Six electrons with spin and two valleys in a two-dimensional parabolic dot

N = 6 electrons with spin and two valleys have H = Σ½(pᵢ² + rᵢ²) + ΣV(rᵢⱼ) on ℝ², in oscillator units, with V = 1/r for each of 15 pair distances r. E is the ground-state energy.

Bounds are rounded outwards (lower ones down, upper ones up), and the constants in the tangent bound in the safe direction. Gaps come from the printed numbers.

Filling shells gives 4 × 1 + 2 × 2 = 8 for V = 0, of which 7 is internal. Keeping fractions x of the internal kinetic energy and y of the trap leaves 7√(xy).

Tangent: convexity in r² gives 1/r ≥ 3/(2 × 2.15) − r²/(2 × 2.15³). Over 15 pairs that uses 6 × 1/2.15³ ≤ 0.60373 of the trap, so E ≥ 1 + 7√0.39627 + 22.5/2.15, at least 15.87.

Pairs: give them 0.9 of the kinetic energy and 0.97 of the trap, as 1.8p²/6 + 0.97r²/12 + 1/r each. Its levels are certified to be at least 1.0798 if even and 1.1766 if odd, and the Young diagram [4,2] allows the most even pairs, (15 + 5)/2 = 10. So E ≥ 1 + 7√(0.1 × 0.03) + 10 × 1.0798 + 5 × 1.1766 ≥ 18.06. Giving them everything, as Hall and Post do, yields 18.13, which is better.

Onsager: centre a countercharge 6 on the centre of mass, ρ = 0, with surface density ∝ √(2.95² − ρ²). In the plane its potential is at least 4.5π(1 − ρ²/17.405)/2.95, and its self-energy is 10.8π/2.95. Spreading each electron on a sphere of radius 2.95/√18 costs at most √18/2.95. As field energy is positive, ΣV + 0.55068 × ½Σρᵢ² ≥ 1 × (17.252 − 8.629) up to rounding, so E ≥ 1 + 7√0.44932 + 8.623, at least 14.31.

From above, average the C(8, 2) determinants of least quanta at internal frequency Ω. By relative quanta q, with 1/r in units of √(πΩ/2):
q | pairs | ⟨1/r⟩ | product
0 | 261/28 | 1 | 9.321
1 | 75/14 | 1/2 | 2.679
2 | 9/28 | 1/2 | 0.161
The sum is 12.161, so the energy is 1 + 3.5(Ω + 1/Ω) + 15.242√Ω, and Ω = 0.49 gives E ≤ 20.53.

Relative to the shift 20.53 − 8, the gaps are 37% for the tangent, 19% for pairs and 50% for Onsager, so 18.13 ≤ E ≤ 20.53.

For other N:
N | free | tangent point | tangent bound | radius | Onsager | Ω | upper
3 | 3 | 1.75 | 4.89 | 2.7 | 3.98 | 0.53 | 6.16
5 | 6 | 2 | 11.56 | 2.85 | 10.11 | 0.49 | 15.01
7 | 10 | 2.25 | 20.58 | 3.05 | 19.01 | 0.49 | 26.63
12 | 20 | 2.55 | 49.81 | 3.4 | 49.76 | 0.42 | 65.38